Which operators carry a lower bound: one C–N σ and one π bond of cyanamide with its N1–C–N3 angle at 80°

Cyanamide (CH₂N₂, SMILES NC#N, with its heavy atoms numbered from the left), with its N1–C–N3 angle set to 80°. Bond lengths in Å: C–N3 1.15. We keep 4 electrons in 4 localized RHF/6-31G orbitals, and freeze the other 18. Filled in the mean field: 1 = σ(C–N3), 2 = π(C–N3). Empty: 3 = π*(C–N3), 4 = σ*(C–N3).

Let a_p and b_p remove an up and a down electron from orbital p, and E_pq = a_p†a_q + b_p†b_q. Then H = Σ h_pq E_pq + ½ Σ (pq|rs) (E_pq E_rs − δ_qr E_ps) is defined by these rounded integrals, with h_pq = h_qp and (pq|rs) = (qp|rs) = (rs|pq). Any others are set to zero. That can drop small repulsion integrals, apart from their mean field, which we add to h. With that and the rounding, this H is only a model of the active space. Energies are in millihartree.
h11 = −3239, h22 = −2220, h33 = −1682, h44 = −1359, h14 = 184, h23 = 157
(11|11) = 884, (11|22) = 609, (11|33) = 565, (11|44) = 739, (22|22) = 558, (22|33) = 501, (22|44) = 551, (33|33) = 555, (33|44) = 559, (44|44) = 687
(12|12) = 77, (13|13) = 25, (14|14) = 151, (23|23) = 136, (24|24) = 29, (34|34) = 42
(11|14) = −65, (11|23) = −43, (22|14) = −66, (22|23) = −78, (33|14) = 20, (33|23) = 31, (44|14) = −23, (44|23) = −9
(12|13) = −5, (12|24) = −12, (12|34) = 48, (13|24) = 26, (13|34) = 7, (14|23) = 108, (24|34) = 2

E₀ is the lowest energy of this finite-basis H for 4 electrons with total spin 0. ⟨H⟩ is linear in the moments γ_pq = ⟨E_pq⟩ and Γ(pq|rs) = ⟨E_pq E_rs⟩ − δ_qr γ_ps, the spin-free one- and two-electron reduced density matrices (RDMs). As H is real, we can take the state to be real, with γ_pq = γ_qp and Γ(pq|rs) = Γ(rs|pq) = Γ(qp|sr). Minimizing ⟨H⟩ over all values of the moments that meet a chosen set of necessary conditions is a semidefinite program, and gives a lower bound (the variational 2-RDM method, or bootstrap).

Our operators are the excitations E_pq, the triplet excitations M_pq = √6 b_p†a_q, the singlet pairs S_pq = b_q a_p + b_p a_q, the triplet pairs T_pq = √6 a_q a_p, the hole pairs S† and T†, and c_p = √2 a_p and c†. The square roots only clear fractions. Averaging a state over all directions of its spin leaves γ and Γ unchanged, so we always do so, for trial states too. Then γ and Γ determine the averages of our operators' products. Normal ordering gives
⟨E_pq†E_rs⟩ = δ_pr γ_qs + Γ(qp|rs)
⟨M_pq†M_rs⟩ = 3δ_pr γ_qs − Γ(qp|rs) − 2Γ(qs|rp)
⟨S_pq†S_rs⟩ = Γ(pr|qs) + Γ(ps|qr)
⟨T_pq†T_rs⟩ = Γ(pr|qs) − Γ(ps|qr)
For holes, add 2δ_pq w_rs + 2δ_rs w_pq − δ_ps w_rq − δ_rq w_ps to each Γ(pq|rs), where w = δ − γ.

The N-representability conditions that we impose are:
- Sum rules, two for the number of electrons and one for the total spin: R = Σ γ_pp − 4, R_pq = Σ_r Γ(pq|rr) − 3γ_pq and V_pq = Σ_r Γ(pr|rq) are zero.
- Box bounds: 0 ≤ γ_pp ≤ 2, 0 ≤ Γ(pp|qq) ≤ 4, and any other γ is within ±1 and Γ within ±2.
- ⟨A†A⟩ ≥ 0 for each single operator A above.
- The square O†O has ⟨O†O⟩ ≥ 0 for every real combination O of the operators in a chosen basis, so that their moment matrix ⟨A†B⟩ is positive semidefinite. It has a block for each type of operator, and the constant 1 counts as type E. Complete blocks give the P (S, T), Q (S†, T†) and G (E, M) conditions.

This H is small enough to diagonalize, so we do that first. To make a trial state, we take the main kets of the exact lowest state, and optimize and round their amplitudes. This trial state, which we don't normalize, gives an upper bound. In its kets, pq creates the singlet pair a_p†b_q† + a_q†b_p†, and pp creates a_p†b_p†.
ψ = 500|11 22⟩ − 65|11 33⟩ − 20|22 44⟩ + 16|11 23⟩ − 13|14 23⟩ + 8|12 34⟩ − 6|11 44⟩ + 4|14 33⟩ − 4|22 33⟩ + 4|33 44⟩
Its energy is U ≈ −7233.016, and its correlation energy, counted from its first ket, is 39. The orbitals hold 1.99, 1.96, 0.04 and 0.01 electrons. By the gap we mean U minus the lower bound, and by a gain or loss a rise or fall of the lower bound. We also use E₀ to judge our progress and decide when to stop.

We start with all 73 operators in the basis. The bound is then −7233.639, and the gap is 0.623. Adding the T1 and T2 conditions as well, ⟨O†O + OO†⟩ ≥ 0 for every cubic O, would leave 0.016. The question is which of our operators the bound needs, if we let the gap grow to a limit of about 13. Choices are made before rounding, and ties or very near ties are broken arbitrarily. Gains, losses and computed bounds follow from the rounded gaps, so a very small gain or loss shows as zero. Moments, matrix entries, weights and other diagnostics are each rounded from unrounded values, so they can disagree in the last digits, or show as zero when small. Numbers are computed in floating point unless they are called proved. Proved bounds are rounded outwards, and the windows between them come from the printed numbers, as do percentages. By the minimizer we mean the optimal moments, taken near their analytic centre if they aren't unique.

Leaving aside the smallest blocks:
block | operators | gap without it | gap with no other block
E | 17 | 62.0 | 30.4
M | 16 | 1.999 | 74.4
S | 10 | 1.206 | 1173
S† | 10 | 1.512 | 1100
T | 6 | 0.623 | 3632
T† | 6 | 0.623 | 3632

The dual solution is a certificate: it writes ⟨H⟩ as the bound plus nonnegative terms, such as weighted squares. A term's slack is its value in ψ, so the slacks add up to the gap and show where the bound, or ψ, falls short. In a tight certificate, an operator's square can therefore have a large weight only if the operator nearly annihilates ψ. A certificate's split into squares isn't unique, so squares that we quote in different places can come from different splits.

These are some of the certificate's main squares:
weight | operator | slack
757 | E14 + 0.2 E23 + 0.09 E32 + 0.06 E41 + … | 0.11
204 | E23 + 0.15 E33 + 0.13 E32 − 0.18 + … | 0.16
201 | E12 + 0.5 E43 − 0.34 E34 − 0.18 E21 + … | 0.05
106 | M14 + 0.48 M23 − 0.11 M33 − 0.08 M44 + … | 0.02
93 | S44 + 0.32 S33 + 0.09 S23 + 0.05 S22 + … | 0.01
77 | E34 + 0.49 E21 + 0.1 E13 − 0.05 E43 + … | 0.04
77 | E33 + E22 − 2 + … | 0.06
77 | S11† + 0.49 S22† − 0.12 S23† + 0.07 S33† + … | 0.004
20 | M23 − 0.44 M33 − 0.25 M44 + 0.21 M22 + … | 0.04
To see why E14 and E32 go together, note that E14|14 23⟩ = 2 E32|11 22⟩ and E14|12 34⟩ = −E32|11 22⟩. In ψ, |14 23⟩, |12 34⟩ and |11 22⟩ have amplitudes −13, 8 and 500, so they cancel in E14 + 0.068 E32. Its square averages to 0.0036 in ψ, against 0.013 for E14 alone.
Note that E23|11 33⟩ = E32|11 22⟩. These kets have amplitudes −65 and 500 in ψ, so they cancel in E23 + 0.13 E32. Its square averages to 0.013 in ψ, against 0.046 for E23 alone.
Since E12 puts an electron into the nearly full σ(C–N3), it nearly annihilates ψ, and its square averages to only 0.010 there.

We first remove the whole of blocks T, c and c†, which leaves a gap of 0.623. We then try removing each operator in turn, and drop E11, M11, M12, M13, M21, M22, M24, M31, M34, M42, M43, S13, S14, S24, S12†, S13†, S14†, S24†, S34†, T12†, T13†, T24† and T34†, which add little. That leaves a gap of 0.638. From here we remove one operator at a time. Removing an operator is like adding an infinite ε to its diagonal entry in the moment matrix. As ε grows, the bound falls at the rate Z, the operator's diagonal entry in the certificate's Gram matrix. But Z shrinks as other operators take over, at first over the range r = −Z/(dZ/dε). So Zr is a rough guide to the loss. It is usually too low, and far too low if the others can't take over fully. One extra solve gives Z and r for every operator, from the interior-point solver's Hessian on the central path at a barrier weight of gap/200. The first time, we try every removal by solving again. After that we try the four with the least Zr, five at random, and those that lost least when last tried. We take the one that loses least, and the tables show it with a random sample of the others that we tried.

Next we remove E31, which leaves a gap of 0.661.

With 35 operators left, the gap is 0.661. We try 10 removals, and show 8.
operator | Z | r | Zr | loss
E23 | 233 | 0.21 | 49 | 30.0
E34 | 46 | 0.00078 | 0.036 | 28.41
E43 | 64 | 0.015 | 1.0 | 1.002
M33 | 4.9 | 0.0065 | 0.032 | 0.283
M44 | 1.7 | 0.012 | 0.020 | 0.041
S23 | 2.4 | 0.0053 | 0.013 | 0.081
S34 | 52 | 0.018 | 0.94 | 0.333
S23† | 9.0 | 0.0045 | 0.041 | 0.159
We remove M44, which flips the spin in σ*(C–N3).

With 34 operators left, the gap is 0.702. We try 12 removals, and show 7.
operator | Z | r | Zr | loss
E14 | 751 | 0.21 | 158 | 105.3
E21 | 15 | 0.0038 | 0.057 | 0.477
E33 | 78 | 0.0020 | 0.16 | 0.488
M14 | 117 | 0.0031 | 0.36 | 2.46
S23 | 2.5 | 0.0051 | 0.013 | 0.077
S23† | 10 | 0.0072 | 0.072 | 0.156
T14† | 116 | 0.0068 | 0.79 | 0.827
We remove S23, which takes a singlet pair from π(C–N3) and π*(C–N3).
The new minimizer has Γ(24|34) = −0.0037 (−0.0007 in ψ; coefficient 4 in ⟨H⟩, counting every term with this moment). For A = S44, B = S23, C = S33 and D = S11,
⟨A†A⟩ = 2Γ(44|44) = 0.0090
⟨A†B⟩ = 2Γ(24|34) = −0.0074, ⟨B†B⟩ = Γ(22|33) + Γ(23|32) = 0.0114
⟨A†C⟩ = 2Γ(34|34) = 0.004, ⟨B†C⟩ = 2Γ(23|33) = −0.023, ⟨C†C⟩ = 2Γ(33|33) = 0.08
⟨A†D⟩ = 2Γ(14|14) = −0.174, ⟨B†D⟩ = 2Γ(12|13) = −0.001, ⟨C†D⟩ = 2Γ(13|13) = −0.02, ⟨D†D⟩ = 2Γ(11|11) = 3.97
So O = A + 0.8B + 0.2C + 0.04D has ⟨O†O⟩ = −0.0061, against 0.0059 in ψ.

With 33 operators left, the gap is 0.779. We try 10 removals, and show 8.
operator | Z | r | Zr | loss
1 | 285 | 0.00054 | 0.15 | 0.158
E13 | 100 | 0.0047 | 0.47 | 29.2
E21 | 15 | 0.0044 | 0.066 | 0.452
E22 | 69 | 0.0022 | 0.15 | 0.197
E34 | 47 | 0.0011 | 0.052 | 28.36
M14 | 116 | 0.0042 | 0.49 | 2.46
M33 | 3.9 | 0.0075 | 0.029 | 0.237
S44 | 72 | 0.0039 | 0.28 | 0.774
We remove the constant.
The new minimizer has γ33 = 0.0432 (0.0407 in ψ) and Γ(22|33) = 0.0050 (0.0075 in ψ). For A = E22, B = E33 and C = 1,
⟨A†A⟩ = γ22 + Γ(22|22) = 3.9072
⟨A†B⟩ = Γ(22|33) = 0.0050, ⟨B†B⟩ = γ33 + Γ(33|33) = 0.0793
⟨A†C⟩ = γ22 = 1.9568, ⟨B†C⟩ = γ33 = 0.0432, ⟨C†C⟩ = 1
So O = A + B − 2C has ⟨O†O⟩ = −0.0035, against 0.00081 in ψ.

With 32 operators left, the gap is 0.937. We try 13 removals, and show 6.
operator | Z | r | Zr | loss
E21 | 9.3 | 0.0095 | 0.088 | 0.421
M33 | 2.3 | 0.052 | 0.12 | 0.600
M41 | 0.25 | 3.7 | 0.93 | 1.779
S11 | 0.20 | 2.0 | 0.40 | 0.740
S12 | 0.19 | 1.0 | 0.19 | 0.286
S33 | 8.5 | 0.018 | 0.15 | 0.844
We remove S12, which takes a singlet pair from σ(C–N3) and π(C–N3).
The new minimizer has Γ(33|44) = 0.001 (0.006 in ψ), Γ(13|24) = 0.006 (0.019 in ψ; coefficient 52 in ⟨H⟩), Γ(14|23) = −0.142 (−0.133 in ψ; coefficient 216 in ⟨H⟩), Γ(11|22) = 3.90, Γ(12|21) = −1.95 and Γ(34|43) = 0.000. For O = S34 + 0.07 S12,
⟨O†O⟩ = [Γ(33|44) + Γ(34|43)] + 0.0049[Γ(11|22) + Γ(12|21)] + 0.14[Γ(13|24) + Γ(14|23)] = 0.0010 + 0.0096 − 0.0190 = −0.0084, against 0.00052 in ψ.

Next we remove S34, which leaves a gap of 1.223.

With 30 operators left, the gap is 1.223. We try 10 removals, and show 5.
operator | Z | r | Zr | loss
E12 | 240 | 0.0068 | 1.6 | 4.42
E42 | 0.13 | 1.5 | 0.20 | 0.336
M33 | 2.2 | 0.029 | 0.064 | 0.520
S33 | 11 | 0.025 | 0.28 | 0.869
T14† | 116 | 0.0029 | 0.34 | 1.087
We remove E42, which moves an electron from π(C–N3) to σ*(C–N3). That makes E21 matter more: its loss rises from 0.438 to 9.83.
The new minimizer has Γ(12|34) = −0.023 (−0.019 in ψ; coefficient 96 in ⟨H⟩). For A = E12, B = E43 and C = E42,
⟨A†A⟩ = γ22 + Γ(12|21) = 0.0115
⟨A†B⟩ = Γ(12|34) = −0.0230, ⟨B†B⟩ = γ33 + Γ(34|43) = 0.0460
⟨A†C⟩ = Γ(12|24) = 0.023, ⟨B†C⟩ = γ23 + Γ(24|43) = 0.071, ⟨C†C⟩ = γ22 + Γ(24|42) = 1.95
So O = A + 0.5B − 0.03C has ⟨O†O⟩ = −0.0018, against 0.00093 in ψ.

With 29 operators left, the gap is 1.559. We try 12 removals, and show 9.
operator | Z | r | Zr | loss
E14 | 745 | 0.37 | 276 | 158.3
E21 | 32 | 0.0085 | 0.27 | 9.83
E33 | 7.6 | 0.23 | 1.7 | 11.80
M33 | 1.7 | 0.039 | 0.066 | 0.483
M41 | 0.33 | 4.3 | 1.4 | 3.04
S11 | 0.17 | 1.7 | 0.29 | 0.527
S11† | 95 | 0.016 | 1.5 | 3.33
S23† | 28 | 0.022 | 0.62 | 0.881
T23† | 130 | 0.0031 | 0.40 | 1.67
We remove M33, which flips the spin in π*(C–N3).
The new minimizer has Γ(13|34) = −0.012 (0.003 in ψ; coefficient 14 in ⟨H⟩) and Γ(23|33) = −0.019 (−0.009 in ψ; coefficient 62 in ⟨H⟩). For A = M33, B = M14 and C = M23,
⟨A†A⟩ = 3γ33 − 3Γ(33|33) = 0.029
⟨A†B⟩ = −2Γ(13|34) − Γ(14|33) = 0.033, ⟨B†B⟩ = 3γ44 − 2Γ(11|44) − Γ(14|41) = 0.021
⟨A†C⟩ = −3Γ(23|33) = 0.058, ⟨B†C⟩ = −2Γ(12|34) − Γ(14|32) = 0.020, ⟨C†C⟩ = 3γ33 − 2Γ(22|33) − Γ(23|32) = 0.12
So O = A − 0.7B − 0.3C has ⟨O†O⟩ = −0.023, against 0.022 in ψ.

With 28 operators left, the gap is 2.042. We try 11 removals, and show 6.
operator | Z | r | Zr | loss
E24 | 173 | 0.010 | 1.7 | 60.7
E34 | 101 | 0.0031 | 0.31 | 29.1
E44 | 4.7 | 0.11 | 0.52 | 302
S11 | 0.15 | 1.8 | 0.27 | 0.458
S44 | 76 | 0.016 | 1.2 | 2.63
S33† | 0.36 | 1.5 | 0.54 | 2.24
We remove S11, which takes a singlet pair from σ(C–N3).
The new minimizer has Γ(24|24) = −0.058 (−0.024 in ψ; coefficient 29 in ⟨H⟩), Γ(44|44) = 0.0023 (0.0035 in ψ), Γ(14|14) = −0.088 (−0.080 in ψ; coefficient 151 in ⟨H⟩), Γ(11|11) = 1.98, Γ(12|12) = 0.00 and Γ(22|22) = 1.95. For O = S44 + 0.04 S11 + 0.03 S22,
⟨O†O⟩ = 2Γ(44|44) + 0.0032Γ(11|11) + 0.0018Γ(22|22) + 0.16Γ(14|14) + 0.12Γ(24|24) + 0.0048Γ(12|12) = 0.0046 + 0.0063 + 0.0035 − 0.0141 − 0.0070 + 0.0000 = −0.0067, against 0.0013 in ψ.

With 27 operators left, the gap is 2.500. We try 13 removals, and show 8.
operator | Z | r | Zr | loss
E34 | 41 | 0.0032 | 0.13 | 28.9
E44 | 5.0 | 0.071 | 0.36 | 302
M14 | 97 | 0.041 | 4.0 | 11.37
S33 | 14 | 0.015 | 0.21 | 1.38
S22† | 33 | 0.031 | 1.0 | 3.48
S23† | 23 | 0.016 | 0.37 | 1.46
S44† | 0.41 | 2.6 | 1.1 | 1.80
T14† | 77 | 0.011 | 0.85 | 1.78
We remove S33, which takes a singlet pair from π*(C–N3).
The new minimizer has Γ(24|24) = −0.10 (−0.02 in ψ; coefficient 29 in ⟨H⟩), Γ(34|34) = −0.009 (0.004 in ψ; coefficient 42 in ⟨H⟩), Γ(22|22) = 1.95, Γ(23|23) = −0.26, Γ(33|33) = 0.039 and Γ(44|44) = 0.005. For O = S44 + 0.9 S33 + 0.2 S22,
⟨O†O⟩ = 2Γ(44|44) + 1.62Γ(33|33) + 0.08Γ(22|22) + 3.6Γ(34|34) + 0.8Γ(24|24) + 0.72Γ(23|23) = 0.010 + 0.063 + 0.156 − 0.032 − 0.080 − 0.187 = −0.070, against 0.029 in ψ.

With 26 operators left, the gap is 3.88. We try 8 removals, and show 7.
operator | Z | r | Zr | loss
E21 | 13 | 0.0068 | 0.088 | 10.12
E33 | 12 | 0.26 | 3.1 | 227.0
E34 | 41 | 0.0022 | 0.090 | 98.3
S23† | 23 | 0.011 | 0.25 | 1.25
S44† | 0.53 | 2.6 | 1.4 | 2.27
T14† | 49 | 0.0011 | 0.054 | 0.40
T23† | 80 | 0.00070 | 0.056 | 0.40
We remove T14†, which puts a triplet pair into σ(C–N3) and σ*(C–N3).
The new minimizer has Γ(12|43) = −0.010 (−0.002 in ψ; coefficient 96 in ⟨H⟩) and γ33 = 0.044 (0.041 in ψ). For A = T14† and B = T23†,
⟨A†A⟩ = 6 − 3γ11 − 3γ44 + Γ(11|44) − Γ(14|41) = 0
⟨A†B⟩ = Γ(12|43) − Γ(13|42) = −0.010, ⟨B†B⟩ = 6 − 3γ22 − 3γ33 + Γ(22|33) − Γ(23|32) = 0
So O = A + B has ⟨O†O⟩ = −0.020, against 0.0005 in ψ.

Next we remove T23†, which leaves a gap of 4.28.

With 24 operators left, the gap is 4.28. We try 9 removals, and show 8.
operator | Z | r | Zr | loss
E12 | 286 | 0.021 | 6.0 | 53.6
E21 | 12 | 0.010 | 0.12 | 10.16
E32 | 10 | 3.9 | 39 | 73.2
E34 | 54 | 0.0057 | 0.31 | 98.0
M14 | 80 | 0.039 | 3.1 | 10.35
S22 | 0.21 | 3.3 | 0.69 | 1.02
S23† | 24 | 0.010 | 0.24 | 1.25
S44† | 0.53 | 2.6 | 1.4 | 2.34
We remove S22, which takes a singlet pair from π(C–N3). That makes S22† matter more: its loss rises from 2.80 to 57.0.
The new minimizer has Γ(24|24) = −0.144 (−0.02 in ψ; coefficient 29 in ⟨H⟩), Γ(22|22) = 1.95 and Γ(44|44) = 0. For O = S44 + 0.1 S22,
⟨O†O⟩ = 2Γ(44|44) + 0.02Γ(22|22) + 0.4Γ(24|24) = 0.0000 + 0.0390 − 0.0576 = −0.0186, against 0.037 in ψ.

Next we remove S44, which leaves a gap of 5.30.

With 22 operators left, the gap is 5.30. We try 10 removals, and show 6.
operator | Z | r | Zr | loss
E24 | 133 | 0.00082 | 0.11 | 161.2
E41 | 3.6 | 2.0 | 7.2 | 14.66
M14 | 99 | 0.048 | 4.8 | 12.26
M23 | 22 | 0.052 | 1.1 | 2.47
M32 | 1.0 | 7.9 | 7.9 | 22.14
S23† | 57 | 0.0073 | 0.42 | 1.70
We remove S23†, which puts a singlet pair into π(C–N3) and π*(C–N3). That makes E23 matter more: its loss rises from 80.8 to 313.
The new minimizer has Γ(22|23) = 0.082 (0.062 in ψ; coefficient −156 in ⟨H⟩), γ23 = 0.043 (0.053 in ψ; coefficient 314 in ⟨H⟩), γ33 = 0.055 (0.041 in ψ), γ22 = 1.945, Γ(22|22) = 1.938, Γ(22|33) = 0 and Γ(23|32) = 0. For O = S23† − 0.5 S22†,
⟨O†O⟩ = [2 − γ22 − γ33 + Γ(22|33) + Γ(23|32)] + 0.25[4 − 4γ22 + 2Γ(22|22)] − [2Γ(22|23) − 2γ23] = 0.000 + 0.024 − 0.078 = −0.054, against 0.012 in ψ.

With 21 operators left, the gap is 7.00. We try 11 removals, and show 5.
operator | Z | r | Zr | loss
E13 | 52 | 0.0019 | 0.10 | 203.3
E34 | 40 | 0.011 | 0.44 | 157.9
E41 | 3.6 | 1.9 | 6.8 | 14.29
E44 | 6.8 | 0.031 | 0.21 | 303
M23 | 9.4 | 0.10 | 0.94 | 1.56
We remove M23, which moves an electron from π*(C–N3) to π(C–N3) and flips its spin.
The new minimizer has Γ(13|24) = −0.12 (0.02 in ψ; coefficient 52 in ⟨H⟩). For A = M14, B = M23, C = M32 and D = M41,
⟨A†A⟩ = 3γ44 − 2Γ(11|44) − Γ(14|41) = 0.038
⟨A†B⟩ = −2Γ(12|34) − Γ(14|32) = 0.016, ⟨B†B⟩ = 3γ33 − 2Γ(22|33) − Γ(23|32) = 0.138
⟨A†C⟩ = −2Γ(13|24) − Γ(14|23) = 0.39, ⟨B†C⟩ = −3Γ(23|23) = 0.77, ⟨C†C⟩ = 3γ22 − 2Γ(22|33) − Γ(23|32) = 5.84
⟨A†D⟩ = −3Γ(14|14) = 0.26, ⟨B†D⟩ = −2Γ(13|24) − Γ(14|23) = 0.39, ⟨C†D⟩ = −2Γ(12|34) − Γ(14|32) = 0.02, ⟨D†D⟩ = 3γ11 − 2Γ(11|44) − Γ(14|41) = 5.96
So O = A + 0.9B − 0.2C − 0.1D has ⟨O†O⟩ = −0.083, against 0.040 in ψ.

With 20 operators left, the gap is 8.56. We try 9 removals, and show 8.
operator | Z | r | Zr | loss
E13 | 21 | 0.013 | 0.27 | 202.8
E21 | 5.7 | 0.076 | 0.43 | 30.9
E23 | 254 | 0.31 | 79 | 530
E44 | 6.9 | 0.036 | 0.25 | 303
M14 | 193 | 0.18 | 35 | 105.2
M32 | 0.88 | 39 | 34 | 102.7
M41 | 0.41 | 5.0 | 2.1 | 3.58
S11† | 40 | 0.044 | 1.8 | 50.1
We remove M41, which moves an electron from σ(C–N3) to σ*(C–N3) and flips its spin. That makes E41 matter more: its loss rises from 13.79 to 22.8.
The new minimizer has Γ(13|24) = −0.14 (0.02 in ψ; coefficient 52 in ⟨H⟩) and Γ(14|14) = −0.14 (−0.08 in ψ; coefficient 151 in ⟨H⟩). For A = M14, B = M32 and C = M41,
⟨A†A⟩ = 3γ44 − 2Γ(11|44) − Γ(14|41) = 0.031
⟨A†B⟩ = −2Γ(13|24) − Γ(14|23) = 0.42, ⟨B†B⟩ = 3γ22 − 2Γ(22|33) − Γ(23|32) = 5.83
⟨A†C⟩ = −3Γ(14|14) = 0.42, ⟨B†C⟩ = −2Γ(12|34) − Γ(14|32) = 0.01, ⟨C†C⟩ = 3γ11 − 2Γ(11|44) − Γ(14|41) = 5.94
So O = A − 0.1B − 0.07C has ⟨O†O⟩ = −0.024, against 0.047 in ψ.

Every removal that we try now would take the gap past our limit, so we stop. A check of all the removals shows that the cheapest, of E41, would raise it to 34.9. We end with these 19 operators, for which the bound is −7245.16 and the gap is 12.14:
Block E: all but the constant, E11, E31 and E42
Block M: M14, M32
Block S†: S11†, S22†, S33†, S44†

Losses don't add. Two operators that can stand in for each other lose more together than the sum, and two that need each other lose less. We try a random 40 of the 131 pairs that share an orbital or a block. These are the three that lose most relative to the sum, the two that lose least, and two more at random:
A | B | without A | without B | without both
E21 | E43 | 31.0 | 87.6 | 367
E23 | E33 | 527 | 633 | 900
E32 | E41 | 82.8 | 22.8 | 395
E41 | S44† | 22.8 | 58.3 | 353
M14 | S44† | 101.7 | 58.3 | 160.9
M32 | S33† | 101.7 | 60.7 | 162.3
S22† | S44† | 68.6 | 58.3 | 70.9

For comparison, a greedy search upwards from an empty basis picks these, with the gap after each: E14, E23, E32 and E33 → 1905; E44 → 1596; E41 → 1290; M13 and M24 → 1003; M12, M31 and M43 → 543; M21 → 308; M34 → 140.3; M42 → 81.6; E22 → 52.6; M14, M23 and M32 → 21.27; M41 → 13.84.

For a proof in whole numbers, we take the conditions that we chose, and leave out operators or split blocks wherever that loses little. We then search for whole numbers near their sum-of-squares certificate for 10⟨H⟩, by lattice reduction and simulated annealing, having found nothing good enough for 2⟨H⟩ or 4⟨H⟩. Each Gram matrix Z below is given by its lower triangle. It is positive semidefinite, since in Gaussian elimination every pivot is positive, and so Σ Z_AB ⟨A†B⟩ ≥ 0.

E12: 1840
E24: −120 1742
E13: 198 260 373
E34: 568 268 70 328
E43: 554 20 88 188 180
E21: −283 −102 −50 −74 −88 67
Pivots: 1840, 1734, 309, 94, 9.2, 1.9

E14: 7923
E23: 1001 2724
E33: 729 818 300
E44: 374 276 78 122
E32: 706 458 170 64 116
E41: 623 244 103 46 79 60
E22: −21 −88 −26 −7 −14 −7 3
Pivots: 7923, 2598, 30, 70, 0.59, 0.44, 0.11

M14: 1691
M32: −130 10
Pivots: 1691, 0.006

S22†: 809
S11†: 334 668
S33†: 111 63 16
S44†: 72 66 11 9
Pivots: 809, 530, 0.21, 0.10

Single squares, with |O|² = O†O: 350|S12†|² + 2281|T14|² + 2396|T14†|²
Sum rules: −12845 R + 3154 R11 − 1264 R14 + 2586 R22 − 860 R23 + 2496 R33 + 2903 R44 − 70 V11 − 36 V14 − 1417 V22 − 496 V23 − 53 V33 − 35 V44
Subtract the averages of all these from 10⟨H⟩. For example, these coefficients of 10⟨H⟩ split as follows:
γ14: 3680 = −112 (E) + 3792 (sum rules)
γ23: 3140 = 560 (E) + 2580 (sum rules)
Γ(11|23): −860 = −860 (sum rules)
Γ(12|21): 770 = 1907 (E) + 350 (single squares) − 1487 (sum rules)
Γ(14|14): 1510 = 1246 (E) + 264 (S†)
Γ(14|23): 2160 = 1900 (E) + 260 (M)
Γ(14|32): 2160 = 2160 (E)
Γ(22|23): −1560 = −204 (E) − 1356 (sum rules)
Γ(23|23): 1360 = 916 (E) + 444 (S†)
The remainder is −72464 + 38Γ(11|44) − 2Γ(13|13) + 35Γ(22|44) + 2Γ(24|24) + 35Γ(33|44) + 427Γ(44|44), which by the box bounds is at least −72472.
So E₀ ≥ −72472/10. The computed bound was −7245.16, so this shorter proof gives up 2.04.

With the trial state, we have proved −7247.20 ≤ E₀ ≤ −7233.01, a window of 14.19, or 36% of ψ's correlation energy. Our earlier diagonalization gave E₀ ≈ −7233.03, so the lower bound is off by 14.17 and the upper by 0.02.